Sharing the field among bonds: the XYZ model in a field on an infinite chain

Each site has a spin ½ with Pauli matrices X, Y, Z, and a string is a product of these. H is the sum of h over all shifts of the site numbers. Enclose the ground-state energy per site, e₀, for
  (a) h = −5X₁X₂ + Z₁Z₂ − 4Z₁
  (b) h = −3X₁X₂ − Z₁Z₂ − 4Z₁
  (c) h = 2X₁X₂ + Y₁Y₂ − Z₁Z₂ − Z₁
  (d) h = −10X₁X₂ − 2Y₁Y₂ − Z₁Z₂ − 6Z₁

Bounds are rounded outwards (lower ones down, upper ones up). Percentages come from the rounded numbers as printed.

(a) Giving each term its own lowest eigenvalue, e₀ ≥ −10. On one bond, ZZ = q = ±1 is conserved, so YY = −qXX and the second Z is q times the first. That leaves two anticommuting strings, so xXX + yYY + zZZ with fields −b and −b′ has the lowest level qz − √((x − qy)² + (b + qb′)²), listed below for q = 1 and then −1. Each site's field may be divided among its bonds so as to raise the total. Split h, up to shifts, into the left sides of
  −5X₁X₂ + Z₁Z₂ − 2Z₁ − 2Z₂ ≥ min(1 − √(5² + 4²), −1 − √(5² + 0²)) = −6
So e₀ ≥ −6.

For an upper bound, take the state (unnormalized, with Z = 1 on ↑), repeated every two sites:
  4|↑↑⟩ + 3|↑↓⟩ + 3|↓↑⟩ + 2|↓↓⟩ on sites 1 and 2, with ⟨X₁⟩ = ⟨X₂⟩ = 18/19, ⟨Z₁⟩ = ⟨Z₂⟩ = 6/19, ⟨X₁X₂⟩ = 17/19, ⟨Z₁Z₂⟩ = 1/19
A term's mean is the product of its parts' means in the blocks. The terms of h and of its shift by 1 give e₀ ≤ [−5·(17/19) + 1/19 − 4·(6/19) − 5·(18/19)·(18/19) + (6/19)·(6/19) − 4·(6/19)]/2 = −2046/361 ≤ −5.6675.

Hence −6 ≤ e₀ ≤ −5.6675, a gap of 5.9% of the trial energy's depth below the spectrum's mean (at 0). A ring of 12 sites gives −5.673 (uncertified).

(b) Term by term, e₀ ≥ −8. Split h, up to shifts, into the left sides of
  −3X₁X₂ − Z₁Z₂ − 2Z₁ − 2Z₂ ≥ min(−1 − √(3² + 4²), 1 − √(3² + 0²)) = −6
So e₀ ≥ −6.

For an upper bound, start from the state with Z₁ = Z₂ = 1, repeated every two sites. With c = cos θ and s = sin θ, U = exp(iθG/2) has U†PU = cP + i·sPG if P anticommutes with G. Apply U, with all its repeats, in turn for
  G = Y₂X₃, c₁ = 24/25, s₁ = −7/25
  G = X₁Y₂, c₂ = 24/25, s₂ = −7/25
Only products of the fixed strings have nonzero means in the starting state, so ⟨X₁X₂⟩ = −c₁s₂ = 168/625, ⟨Z₁Z₂⟩ = c₁² = 576/625, ⟨Z₁⟩ = ⟨Z₂⟩ = c₁c₂ = 576/625, ⟨X₂X₃⟩ = −s₁c₂ = 168/625, ⟨Z₂Z₃⟩ = c₂² = 576/625. The terms of h and of its shift by 1 give e₀ ≤ [−3·(168/625) − 576/625 − 4·(576/625) − 3·(168/625) − 576/625 − 4·(576/625)]/2 = −5.4144.

Hence −6 ≤ e₀ ≤ −5.4144, a gap of 11% of the trial energy's depth below the spectrum's mean (at 0). A ring of 12 sites gives −5.456.

(c) Term by term, e₀ ≥ −5. Split h, up to shifts, into the left sides of
  2X₁X₂ + Y₁Y₂ − Z₁Z₂ − (1/2)Z₁ − (1/2)Z₂ ≥ min(−1 − √(1² + 1²), 1 − √(3² + 0²)) = −1 − √2
So e₀ ≥ −1 − √2 ≥ −2.4143.

For an upper bound, take the state, repeated every two sites:
  5|↑↑⟩ − 3|↑↓⟩ + 3|↓↑⟩ − 2|↓↓⟩ on sites 1 and 2, with ⟨X₁⟩ = 42/47, ⟨Y₁⟩ = ⟨Y₂⟩ = 0, ⟨Z₁⟩ = ⟨Z₂⟩ = 21/47, ⟨X₂⟩ = −42/47, ⟨X₁X₂⟩ = −38/47, ⟨Y₁Y₂⟩ = 2/47, ⟨Z₁Z₂⟩ = 11/47
The terms of h and of its shift by 1 give e₀ ≤ [2·(−38/47) + 2/47 − 11/47 − 21/47 + 2·(−42/47)·(42/47) − (21/47)·(21/47) − 21/47]/2 = −4969/2209 ≤ −2.2494.

Hence −2.4143 ≤ e₀ ≤ −2.2494, a gap of 7.3% of the trial energy's depth below the spectrum's mean (at 0). A ring of 12 sites gives −2.264.

(d) Term by term, e₀ ≥ −19. Split h, up to shifts, into the left sides of
  −10X₁X₂ − 2Y₁Y₂ − Z₁Z₂ − 3Z₁ − 3Z₂ ≥ min(−1 − √(8² + 6²), 1 − √(12² + 0²)) = −11
So e₀ ≥ −11.

Both values of q tie on every bond, as these fields are tuned to make a product state exact. With ⟨Z⟩ = 1/3 and ⟨X⟩ = 2√2/3 on every site, ⟨h⟩ = −10·(8/9) − 1/9 − 6·(1/3) = −11. The bounds meet, so e₀ = −11.